Closed-form bounds for a C₁₄H₁₄ non-Kekulé diradical with one hexagon in the Hubbard model

The molecule is C₁₄H₁₄, with the SMILES [CH2]C(=C)C=Cc1cccc(C=C)c1[CH2]. Its 14 carbons, numbered in that order, have one π orbital each, and the 14 bonds are 1–2–3, 4–5–…–12, 13–14, 2–4, 6–13 and 10–13. The Hamiltonian is H = −t Σ hᵢⱼ + U Σ nᵢ↑nᵢ↓, where hᵢⱼ = Σσ (c†ᵢσ cⱼσ + h.c.) hops along a bond. Here t = 1 and U = 3, so energies are in units of t.

We bracket E₀, the lowest energy of this finite lattice model with 14 π electrons, from the bond graph and its spectrum. Working figures are rounded, while bounds come from interval arithmetic.

Bounds are rounded outwards (lower ones down, upper ones up), and working figures to the nearest. Gaps and percentages come from the printed bounds, and a percentage after “at least” is rounded down.

The graph is bipartite, with the eight atoms 1, 3, 4, 6, 8, 10, 12 and 14 on one sublattice and six on the other, so by Lieb's theorem the ground state has spin 1. Its adjacency matrix A has two zero eigenvalues, and the others are ±x, where y = x² solves y⁶ − 14y⁵ + 73y⁴ − 179y³ + 213y² − 112y + 19 = 0. So x = 2.314, 1.881, 1.514, 1.288, 0.919 and 0.559. Dropping the repulsion gives E₀ ≥ −2Σx ≥ −16.950.

At half filling the repulsion equals 1.5Σ(nᵢ − 1)². Shared equally among each atom's bonds, it leaves 14 dimers, whose lowest states are singlets at w/2 − √(w²/4 + 4), with w the mean of 3/degree over the two ends.

degrees | bonds | w | energy ≥
1 and 2 | 1 | 9/4 | −1.1697
1 and 3 | 3 | 2 | −1.2361
2 and 2 | 3 | 3/2 | −1.3861
2 and 3 | 5 | 5/4 | −1.4704
3 and 3 | 2 | 1 | −1.5616

These add up to −19.5115, worse than dropping the repulsion. Give each atom all of its repulsion and half of each hop. Its d neighbours act as one orbital with hopping √d/2, so that star's lowest energy is 0.75 − √(0.5625 + d). With four of degree 1, six of degree 2 and four of degree 3, E₀ ≥ −4×0.5000 − 6×0.8508 − 4×1.1375 = −11.6548.

Langer and Mattis's bound splits H − 10.5 by spin, into two copies of Tσ + 0.75Σsᵢ(nᵢσ − ½), where Tσ is one spin's hopping and sᵢ = 2nᵢ,−σ − 1 = ±1 is conserved. With s the diagonal matrix of those signs, each is at least −½tr√(A² + 0.5625 − 0.75(As + sA)). Changing sign on one sublattice reverses only the last term, so by concavity it can be dropped:
E₀ ≥ 10.5 − tr√(A² + 0.5625) ≈ 10.5 − 2(2.433 + 2.025 + 1.690 + 1.490 + 1.186 + 0.935) − 2×0.75 = −10.518, and the certified bound is E₀ ≥ −10.518.

For upper bounds, let the two spins fill the negative levels of −A with opposite staggered potentials ±Δ. At Δ = 1, with ω = √(x² + Δ²), each eigenvalue ±x contributes −x²/ω to the hopping energy and Δ/ω to the total staggered moment.

x | eigenvalues | ω | x²/ω | Δ/ω
2.314 | 2 | 2.521 | 2.124 | 0.397
1.881 | 2 | 2.130 | 1.661 | 0.469
1.514 | 2 | 1.814 | 1.264 | 0.551
1.288 | 2 | 1.631 | 1.017 | 0.613
0.919 | 2 | 1.358 | 0.622 | 0.736
0.559 | 2 | 1.146 | 0.273 | 0.873
0.000 | 2 | 1.000 | 0.000 | 1.000

The hopping energy is −13.922, and the moment per atom is m = 0.6627. Each atom's double occupancy is (1 − mᵢ²)/4, and uneven moments only lower the total, so this spin-density wave's repulsion is at most 10.5(1 − m²) ≈ 5.889, and E₀ ≤ −8.032. A self-consistent unrestricted determinant reaches −8.149, with |n↑ − n↓| = 0.82 (1, 3), 0.81 (14), 0.77 (12), 0.65 (4), 0.63 (5), 0.62 (11), 0.61 (7), 0.60 (9), 0.58 (8), 0.51 (6, 10) and 0.50 (2, 13) on the atoms in brackets.

A product of singlets puts the six-electron ground state on the hexagon {6, 7, 8, 9, 10, 13} (at most −4.4333) and the two-electron one on 2–3, 4–5 and 11–12 (1.5 − √6.25 = −1.0000 each), and leaves one electron on each of atoms 1 and 14. The other five bonds average to zero, so E₀ ≤ −7.433.

With the unrestricted determinant, −10.518 ≤ E₀ ≤ −8.149, a gap of 29% of that state's binding energy from separate atoms. A matrix-product state of bond dimension 200 reaches −9.389, so at least 52% of that gap is on the upper side. Redoing the closed-form constructions at other U gives:

U | E₀ ≥ | ≤ spin-density wave | ≤ product of singlets | gap to the best of these
0.5 | −15.532 | −15.243 | −12.571 | 1.9%
1 | −14.273 | −13.563 | −11.285 | 5.2%
2 | −12.172 | −10.432 | −9.117 | 17%
4 | −9.200 | −6.399 | −6.153 | 44%
8 | −5.938 | −3.416 | −3.464 | 71%
16 | −3.327 | −1.739 | −1.798 | 85%